Weighted cluster bounds for the Emery model on the CuO₂ plane

Spin-½ holes move on an infinite two-dimensional lattice with sites A, B and C in each cell. A is copper, and the rest oxygen. Each cell's bonds, with the far end's cell offset in brackets, are A–B, A–C, B–A(1,0), C–A(0,1). Coordination numbers are 4 for A, and 2 for B and C.

  H = −Σ_bonds t T_ij + Σ_sites [U d_i + ε n_i],

with T_ij = Σ_σ (c†_iσ c_jσ + h.c.), n_i = n_i↑ + n_i↓ and d_i = n_i↑ n_i↓. Here t = 1; U = 10, ε = 0 on A; U = 3, ε = 1 on B and C. There are n = 1/4 holes per site, or 3/4 per cell, and e is the ground-state energy per site. How well do clusters of 2 to 8 sites, and stars, bound e from below?

Bounds are rounded outwards (lower ones down, upper ones up), and levels are rounded down unless marked “about”; a tiny safety margin can shift even round values. Unless stated otherwise, gaps and percentages come from the printed numbers.

Single bonds. Sharing each site's terms equally among its bonds writes H − μ Σ n_i, with μ = −2.4, as a sum of two-site operators h.
  4 per cell (1 = A, 2 = B): h = −T_12 + 2.5 d_1 + 1.5 d_2 + 0.6 n_1 + 1.7 n_2. Its covalent and two ionic singlets form [[2.3, −√2, −√2], [−√2, 3.7, 0], [−√2, 0, 4.9]]. With N = 0 to 4 holes the lowest levels are 0, 1.15 − 0.05√521 ≥ 0.0087, 1.0329, 5.45 − 0.05√401 ≥ 4.4487 and 8.6.
A cell has ⟨Σ n_i⟩ = 0.75, so e ≥ [4 × (0) − 2.4 × 0.75]/3 = −0.6000.

Stars. Give each site its own terms, with μ = −1, and half of each of its bonds. Its neighbours then enter through a single orbital 2, with hopping ½√(Σt²).
  A: Σt² = 4 × 1², so h = −T_12 + 10 d_1 + n_1, with lowest levels 0, 0.5 − 0.5√5 ≥ −0.6181, −1.0529, 6.5 − 2.5√5 ≥ 0.9098 and 12 for N = 0 to 4.
  B and C: Σt² = 2 × 1², so h = −√0.5 T_12 + 3 d_1 + 2 n_1, with lowest levels 0, 1 − 0.5√6 ≥ −0.2248, −0.4348, 4.5 − 1.5√3 ≥ 1.9019 and 7 for N = 0 to 4.
So e ≥ [−1.0529 + 2 × (−0.4348) − 1 × 0.75]/3 ≥ −0.8909.

Upper bounds come from trial states. Uncorrelated sites, filled at random so as to minimize just the on-site terms, have energy 0. A Hartree–Fock state (local spins up to 0.23, a net spin of 0.12 per site) gives e ≤ −0.4354. Separate strips holding 15/16 of the bonds, in matrix-product states of bond dimension 50, give e ≤ −0.4212. A gap is the distance from a lower bound to −0.4354, relative to the energy 0.4354 gained over the uncorrelated sites.

Anderson's clusters. Averaging a ground state over the lattice's symmetries keeps its energy and gives equivalent terms equal means. The equivalent sites are B ~ C. So if a cluster operator h has the same total coefficient, for each type of term, as one cell of H − μ Σ n_i, then 3e − 0.75μ = ⟨h⟩, which is at least the lowest level λ of h over all sectors of particle number and Sᶻ. Each bound has its own best μ, and a cluster's means refer to a mixture of the lowest states of h with the right density. The table gives the lower bound on e when each total is shared equally, and when the shares are optimized. Sites are named by position, so B10 is site B of cell (1,0).
row | sites | shape | bonds | largest sector | equal weights | optimized | gap | seconds
(a) | A00 B00 C00 | path | 2 | 9 | −0.5931 | −0.5931 | 36% | <0.1
(b) | A00 B00 A10 | path | 2 | 9 | −0.5917 | −0.5917 | 36% | <0.1
(c) | B01 C10 A11 B11 | star | 3 | 36 | −0.5931 | −0.5931 | 36% | <0.1
(d) | A00 B00 C00 A01 | path | 3 | 36 | −0.6099 | −0.5625 | 29% | 0.1
(e) | B01 C10 A11 B11 C11 | star | 4 | 100 | −0.5834 | −0.5834 | 34% | <0.1
(f) | A01 B01 C10 A11 B11 C11 | tree | 5 | 400 | −0.6110 | −0.5382 | 24% | 0.3
(g) | B00 B01 A10 B10 C10 A11 B11 | tree | 6 | 1225 | −0.5754 | −0.5374 | 23% | 0.8
(h) | A01 B01 A10 C10 A11 B11 C11 | tree | 6 | 1225 | −0.6143 | −0.5349 | 23% | 0.9
(i) | A00 B00 C00 A01 B01 A10 C10 A11 | 8-ring | 8 | 4900 | −0.5164 | −0.5164 | 19% | 2
(j) | A01 B01 A10 C10 A11 B11 C11 A12 | tree | 7 | 4900 | −0.5845 | −0.5165 | 19% | 7
With equal weights (c), (d), (f), (h) and (j) each lose to some smaller cluster.

Number the sites as listed, from 1. Row (d) has bonds 12 13 34. Its optimized weights, at μ = −1.52, round to
  h = −0.78 T_12 − 1.69 T_13 − 1.53 T_34 + 6.14 d_1 + 3.86 d_4 + 1.29 d_2 + 4.71 d_3 + 0.76 n_2 + 4.28 n_3 + 1.02 n_1 + 0.5 n_4.
With 0, 1, 2, … holes the lowest levels are about 0.00, −0.547, −0.548, 0.31, 2.32, 5.47, 10.45, 18.81, 29.12. The proved minimum gives e ≥ [−0.5476 − 1.52 × 0.75]/3 ≥ −0.5626. A separate certificate, not shown, has less rounded coefficients, and its own minimum over all particle numbers gives −0.5625.

Row (f) has bonds 12 24 34 45 46. Its optimized weights, at μ = −1.65, round to
  h = −1.14 T_12 − 1.44 T_24 − 1.42(T_34 + T_45 + T_46)/3 + 2.62 d_1 + 7.38 d_4 + 3.85 d_2 + 2.15(d_3 + d_5 + d_6)/3 + 3.61 n_2 + 1.69(n_3 + n_5 + n_6)/3 + 0.46 n_1 + 1.19 n_4.
The levels are about 0.00, −0.377, −0.377, 0.05, 0.69, 1.45, 2.68, 3.92, 5.48, 8.13, 12.28, 20.22, 29.90. The proved minimum gives e ≥ [−0.3774 − 1.65 × 0.75]/3 = −0.5383. A separate certificate with less rounded coefficients gives −0.5382.

Row (h) has bonds 12 25 34 45 56 57. In its certificate, at μ = −1.79, h is the sum over rows of the coefficient times the average of the operators.
operators | equal share | mean at equal shares (uncertified) | optimized coefficient, rounded
T_ij, total −4:
  T_12, T_34 | 1/3 | 0.49 | −1.29
  T_25, T_45 | 1/3 | 0.76 | −1.97
  T_56, T_57 | 1/3 | 0.51 | −0.74
d_i on A, total 10:
  d_1, d_3 | 2/3 | 0.0007 | 2.76
  d_5 | 1/3 | 0.03 | 7.24
d_i on B and C, total 6:
  d_2, d_4 | 1/2 | 0.01 | 4.89
  d_6, d_7 | 1/2 | 0.001 | 1.11
n_i on B and C, total 5.58:
  n_2, n_4 | 1/2 | 0.26 | 4.61
  n_6, n_7 | 1/2 | 0.11 | 0.97
n_i on A, total 1.79:
  n_1, n_3 | 2/3 | 0.25 | 0.63
  n_5 | 1/3 | 0.65 | 1.16
The levels are about 0.00, −0.260, −0.262, −0.04, 0.39, 0.99, 1.98, 3.03, 4.16, 5.92, 8.24, 11.43, 16.03, 21.83, 30.74. The proved minimum gives e ≥ [−0.2621 − 1.79 × 0.75]/3 ≥ −0.5349. Equal weights let ⟨n_5⟩ exceed ⟨n_1⟩ by 0.40, and the optimum brings both to about 0.42.

Reweighting (h) gains 0.0794, or 44% of its gap at equal weights. By the unrounded bounds of separate runs, reweighting only n_i gives 87% of that gain, only T_ij gives 43% and only d_i gives 36%. Reweighting all but n_i gives 53%, all but T_ij gives 95% and all but d_i gives 91%.

The gap 0.0995 of (h) splits among the terms of H by the difference of their uncertified means:
term | coefficient per site | mean in the bound | in the best trial state | part of the gap
T_ij | −4/3 | 0.497 | 0.399 | 0.131
d_i on A | 10/3 | 0.004 | 0.000 | −0.013
d_i on B and C | 2 | 0.003 | 0.000 | −0.006
n_i on B and C | 2/3 | 0.163 | 0.145 | −0.012

Result: −0.5164 ≤ e ≤ −0.4354, a gap of 19%. The lower bound comes from row (i), by a separate certificate that is not shown.